Quantum Max Cut on a graph with 7 vertices and 16 edges

On 7 qubits, hᵢⱼ = (1 − SWAPᵢⱼ)/2 projects on a singlet. Bound the top eigenvalue λ of Σ hᵢⱼ over the 16 edges 1–2, 1–3, 1–6, 2–3, 2–4, 2–6, 2–7, 3–4, 3–6, 3–7, 4–5, 4–6, 4–7, 5–6, 5–7, 6–7.

Bounds are rounded outwards (lower ones down, upper ones up). Percentages come from the printed bounds, and the share of λ that the matching achieves is rounded down.

Any state's score bounds λ from below. A maximum cut, {1,4,6,7} | {2,3,5}, misses 1–6, 2–3, 4–6, 4–7, 6–7, and scores 11/2 as a product state. Singlets on the matching 1–6, 2–7, 4–5 leave 1/4 on the other edges, and score 3 + 13/4 = 6.25.

From above, a star of d edges has Σh ≤ (d+1)/2, so the positive parts of 2⟨h⟩ − 1 form a fractional matching. Its dual, yᵢ + yⱼ ≥ 1 with y = 1/2 on every vertex, gives λ ≤ (16 + 3.5)/2 = 9.75.

Squares of Hermitian operators are nonnegative, and expand by h² = h and {hᵢⱼ, hᵢₖ} = (hᵢⱼ + hᵢₖ − hⱼₖ)/2. Images are under the 8 symmetries generated by (4 7), (2 3) and (1 5)(2 4)(3 7).
  (2 − (h₁₂ + h₁₃ + h₁₆))² = 4 − 2(h₁₂ + h₁₃ + h₁₆) − 0.5(h₂₃ + h₂₆ + h₃₆), weight 1, 2 images
  (5 − 3(h₁₂ + h₂₃) − 2(h₂₄ + h₂₆ + h₂₇))² = 25 − 7.5(h₁₂ + h₂₃) − 6(h₂₄ + h₂₆ + h₂₇) − 4.5h₁₃ − 3(h₁₄ + h₁₆ + h₁₇ + h₃₄ + h₃₆ + h₃₇) − 2(h₄₆ + h₄₇ + h₆₇), weight 2, 4 images
  (9 − 5(h₁₂ + h₂₃) − 4(h₂₄ + h₂₇) − 3h₂₆)² = 81 − 25(h₁₂ + h₂₃) − 22(h₂₄ + h₂₇) − 18h₂₆ − 12.5h₁₃ − 10(h₁₄ + h₁₇ + h₃₄ + h₃₇) − 7.5(h₁₆ + h₃₆) − 6(h₄₆ + h₆₇) − 8h₄₇, weight 1, 4 images
  (3 − 2(h₁₂ + h₁₆ + h₂₆))² = 9 − 6(h₁₂ + h₁₆ + h₂₆), weight 6, 4 images
The weighted sum is ≥ 0, with constant 2×4 + 4×2×25 + 4×81 + 4×6×9 = 748. Dropping non-edges, each coefficient of −h should reach 100:
  1–2, 1–3, 4–5, 5–7: 2 + 2×7.5 + 2×4.5 + 25 + 12.5 + 6×6 = 99.5, short by 0.5 each
  1–6, 5–6: 2 + 2×2×3 + 2×7.5 + 2×6×6 = 101
  2–3, 4–7: 0.5 + 2×2×7.5 + 2×2×2 + 2×25 + 2×8 = 104.5
  2–4, 2–7, 3–4, 3–7: 2×2×6 + 2×2×3 + 2×22 + 2×10 = 100
  2–6, 3–6, 4–6, 6–7: 0.5 + 2×6 + 2×3 + 2×2×2 + 18 + 7.5 + 2×6 + 6×6 = 100
Since h ≤ 1, λ ≤ (748 + 2)/100 = 7.5.

Diagonalization certifies 7.07066 ≤ λ ≤ 7.07067. Measured from the lower end, the stars are 38% off and these squares 6.1%. At level k of a hierarchy, a semidefinite program finds the best sum of squares of degree-k polynomials in Paulis or swaps:
  Pauli level 1 (7 moments): λ ≤ 8.9636, 27% off
  swap level 1 (30 moments): λ ≤ 7.2175, 2.1% off
  Pauli level 2 (30 moments): λ ≤ 7.1792, 1.5% off
  swap level 2 (50 moments, 0.2 s): λ ≤ 7.07067, <0.001% off

Uncertified ⟨h⟩ at swap level 1 (in brackets, the top eigenstate), for one edge of each symmetry class: 0.59 (0.51) on 1–2, 0.51 (0.55) on 1–6, 0.07 (0.00) on 2–3, 0.62 (0.63) on 2–4, 0.31 (0.35) on 2–6. The relaxation puts 7.744 on the 21 pairs within {1…7}, where a total spin ≥ 1/2 allows (7 − 1)(7 + 3)/8 = 7.5. That constraint alone gives 7.0820, closing 92% of the gap.

Total spin 7/2 scores 0. For each lower total spin S, the top eigenvalue, and its bound from swap level 1 with ⟨hS²⟩ = S(S+1)⟨h⟩ imposed:
  S = 5/2, irrep [6,1], dimension 7 − 1 = 6: 3.5; bound 3.501
  S = 3/2, irrep [5,2], dimension 21 − 7 = 14: x/2 ≈ 5.781, where x² − 19x + 86 = 0; bound 5.781
  S = 1/2, irrep [4,3], dimension 35 − 21 = 14: x/2 ≈ 7.071, where x³ − 34x² + 377x − 1360 = 0; bound 7.074
Only S = 1/2 has a bound reaching λ.

By the printed squares alone, the matching achieves 6.25/7.5 ≥ 83.3% of λ.